When does the tail (r − 1)²/r⁶ outside a hard core first bind in the s wave? Pointwise and averaged bounds

Take H = −∇² − g v(r) (ħ = 1, mass ½) in the continuum in three dimensions, with v(r) = (r − 1)²/r⁶ outside a hard core at r = 1, where the wavefunction vanishes. Bound states with ℓ = 0 appear at g = g₁, g₂, …. Write the radial function at zero energy as f/r, and bound g₁ by iterating from f₀ = 1. Compare the start 1 − 1/r⁴, and the case of ℓ = 1.

Bounds are rounded outwards (lower ones down, upper ones up), and Temple's parameter ρ is rounded down. Errors and gaps come from the printed numbers.

Let h = Gf be the bounded solution of −h″ = v f with h(1) = 0. G has a positive kernel and eigenvalues 1/gⱼ, so g₁ lies between the extremes of f/Gf for any positive f (Collatz–Wielandt). Put fₙ₊₁ = Gfₙ.

v f₀ = 1/r⁴ − 2/r⁵ + 1/r⁶
f₁ = 1/20 − 1/(6r²) + 1/(6r³) − 1/(20r⁴)
f₀/f₁ has its minimum 1/(1/20) = 20 at r = ∞, and diverges at r = 1. Indeed f₀ − 20f₁ = z²(10 − 10z + 3z²)/3 ≥ 0, with z = 1/r.
v f₁ = 1/(20r⁴) − 1/(10r⁵) − 7/(60r⁶) + 1/(2r⁷) − 11/(20r⁸) + 4/(15r⁹) − 1/(20r¹⁰)
f₂ = 13/7200 − 1/(120r²) + 1/(120r³) + 7/(1200r⁴) − 1/(60r⁵) + 11/(840r⁶) − 1/(210r⁷) + 1/(1440r⁸)
f₁/f₂ has its minimum (1/20)/(13/7200) = 360/13 ≈ 27.692 at r = ∞, and has its maximum, from the slopes, (1/30)/(11/12600) = 420/11 ≈ 38.182 at r = 1.
v f₂ = 13/(7200r⁴) − 13/(3600r⁵) − 47/(7200r⁶) + 1/(40r⁷) − 23/(1200r⁸) − 1/(50r⁹) + 439/(8400r¹⁰) − 1/(21r¹¹) + 47/(2016r¹²) − 31/(5040r¹³) + 1/(1440r¹⁴)
f₃ = 337/5616000 − 13/(43200r²) + 13/(43200r³) + 47/(144000r⁴) − 1/(1200r⁵) + 23/(50400r⁶) + 1/(2800r⁷) − 439/(604800r⁸) + 1/(1890r⁹) − 47/(221760r¹⁰) + 31/(665280r¹¹) − 1/(224640r¹²)
f₂/f₃ has its minimum (13/7200)/(337/5616000) = 10140/337 ≈ 30.089 at r = ∞, and has its maximum, from the slopes, (11/12600)/(211/7722000) = 47190/1477 ≈ 31.950 at r = 1. Then f₄ is found in the same way, but not written out.

G is symmetric, so aᵢ₊ⱼ = ∫₁^∞ v fᵢ fⱼ dr depends only on i + j, and each aₖ/aₖ₊₁ is a Rayleigh quotient above g₁.
a₀ = 1/3 − 1/2 + 1/5 = 1/30 ≈ 0.03333333
a₁ = 1/60 − 1/40 − 7/300 + 1/12 − 11/140 + 1/30 − 1/180 = 11/12600 ≈ 0.0008730159, a₀/a₁ = 420/11 ≈ 38.18182
a₂ = 211/7722000 ≈ 0.00002732453, a₁/a₂ = 47190/1477 ≈ 31.94990
a₃ = 419/477360000 ≈ 8.777443×10⁻⁷, a₂/a₃ = 143480/4609 ≈ 31.13040
a₄ = 1999/70543200000 ≈ 2.833725×10⁻⁸, a₃/a₄ = 557270/17991 ≈ 30.97493

Temple's inequality needs a number ρ ≤ g₂. Here Tr G = ∫₁^∞ r v (1 − 1/r) dr = 1/20 = 0.05, so g₁ ≤ a₁/a₂ ≤ 31.95 gives g₂ ≥ 1/(1/20 − 1/31.95) ≥ 53.4. With ρ = 53.4, g₁ ≥ (ρaₖ₊₁ − aₖ)/(ρaₖ₊₂ − aₖ₊₁) if the numerator is positive, and k = 0 gives about 0.0132857/0.000586114. The row for fₙ gives the extremes of fₙ₋₁/fₙ, and then Temple's lower and Rayleigh's upper bound from the unrounded moments up to a₂ₙ, each pair with its relative gap.

iterate | least ratio | greatest | gap/g₁ | Temple | Rayleigh | gap/g₁
f₁ | 20.0 | none | open | 22.6 | 32.0 | 30%
f₂ | 27.6 | 38.2 | 34% | 30.76 | 30.975 | 0.70%
f₃ | 30.08 | 32.0 | 6.2% | 30.9256 | 30.9354 | 0.032%
f₄ | 30.73 | 31.14 | 1.3% | 30.93297 | 30.933444 | 0.0015%

A validated node count gives 30.9333461 < g₁ < 30.9333462, and g₂ ≈ 139.5. Measured from the middle of that interval, the last step divided the least ratio's error by 4.2 and Rayleigh's by 21. Knowing g₂ ≥ 139 would raise Temple's bound at f₂ to 30.9303, and cut its error from 0.56% to 0.0098%.

Starting instead from f₀ = 1 − 1/r⁴:
v f₀ = 1/r⁴ − 2/r⁵ + 1/r⁶ − 1/r⁸ + 2/r⁹ − 1/r¹⁰
f₁ = 121/2520 − 1/(6r²) + 1/(6r³) − 1/(20r⁴) + 1/(42r⁶) − 1/(28r⁷) + 1/(72r⁸)
f₀/f₁ has its minimum 1/(121/2520) = 2520/121 ≈ 20.826 at r = ∞, and has its maximum, from the slopes, 4/(37/1260) = 5040/37 ≈ 136.22 at r = 1. Indeed f₀ − (2520/121)f₁ = 5z²(1 − z)(84 + z² + z³ − 11z⁴ + 7z⁵)/121 ≥ 0, with z = 1/r.
v f₁ = 121/(2520r⁴) − 121/(1260r⁵) − 299/(2520r⁶) + 1/(2r⁷) − 11/(20r⁸) + 4/(15r⁹) − 11/(420r¹⁰) − 1/(12r¹¹) + 55/(504r¹²) − 4/(63r¹³) + 1/(72r¹⁴)
f₂ = 4111/2402400 − 121/(15120r²) + 121/(15120r³) + 299/(50400r⁴) − 1/(60r⁵) + 11/(840r⁶) − 1/(210r⁷) + 11/(30240r⁸) + 1/(1080r⁹) − 1/(1008r¹⁰) + 1/(2079r¹¹) − 1/(11232r¹²)
f₁/f₂ has its minimum (121/2520)/(4111/2402400) = 346060/12333 ≈ 28.060 at r = ∞, and has its maximum, from the slopes, (37/1260)/(803/982800) = 28860/803 ≈ 35.940 at r = 1.
a₀ = 1/3 − 1/2 + 1/5 − 2/7 + 1/2 − 2/9 + 1/11 − 1/6 + 1/13 = 2393/90090 ≈ 0.02656233
a₁ = 537497/701719200 ≈ 0.0007659716, a₀/a₁ = 205032240/5912467 ≈ 34.67795
a₂ ≈ 0.000024239258, a₁/a₂ ≈ 31.60046
So a₁/a₂ gives g₁ ≤ 31.61, an error of 2.2% instead of 3.4%, and f₁/f₂ lies between 28.0 and 36.0, a gap of 26% instead of 34%.

For ℓ = 1, the radial function is f/r², −h″ + 2h′/r = v f with h(1) = 0, and aᵢ₊ⱼ = ∫₁^∞ v fᵢ fⱼ dr/r². From f₀ = 1:
v f₀ = 1/r⁴ − 2/r⁵ + 1/r⁶
f₁ = 31/1260 − 1/(10r²) + 1/(9r³) − 1/(28r⁴)
f₀/f₁ has its minimum 1/(31/1260) = 1260/31 ≈ 40.645 at r = ∞, and diverges at r = 1.
v f₁ = 31/(1260r⁴) − 31/(630r⁵) − 19/(252r⁶) + 14/(45r⁷) − 451/(1260r⁸) + 23/(126r⁹) − 1/(28r¹⁰)
f₂ = 40349/104781600 − 31/(12600r²) + 31/(11340r³) + 19/(7056r⁴) − 7/(900r⁵) + 451/(68040r⁶) − 23/(8820r⁷) + 1/(2464r⁸)
f₁/f₂ has its minimum (31/1260)/(40349/104781600) = 2577960/40349 ≈ 63.892 at r = ∞, and has its maximum, from the slopes, (1/105)/(323/4365900) = 41580/323 ≈ 128.73 at r = 1.
a₀ = 1/5 − 1/3 + 1/7 = 1/105 ≈ 0.009523810
a₁ = 31/6300 − 31/3780 − 19/1764 + 7/180 − 451/11340 + 23/1260 − 1/308 = 323/4365900 ≈ 0.00007398245, a₀/a₁ = 41580/323 ≈ 128.7307
a₂ = 23/29189160 ≈ 7.879638×10⁻⁷, a₁/a₂ = 75582/805 ≈ 93.89068
a₃ ≈ 9.00120036×10⁻⁹, a₂/a₃ ≈ 87.53985
a₄ ≈ 1.04971065×10⁻¹⁰, a₃/a₄ ≈ 85.74935
Tr G² = 2159/13097700 ≈ 0.00016484 and g₁ ≤ a₁/a₂ ≤ 93.9 allow ρ = 139. Temple's quotient at f₂ is about (4.63203×10⁻⁷)/(5.58978×10⁻⁹), so the moments give 82.8 ≤ g₁ ≤ 85.75, while f₁/f₂ lies between 63.8 and 128.8. These gaps are 3.5% and 77% of the node count's g₁ ≈ 84.87.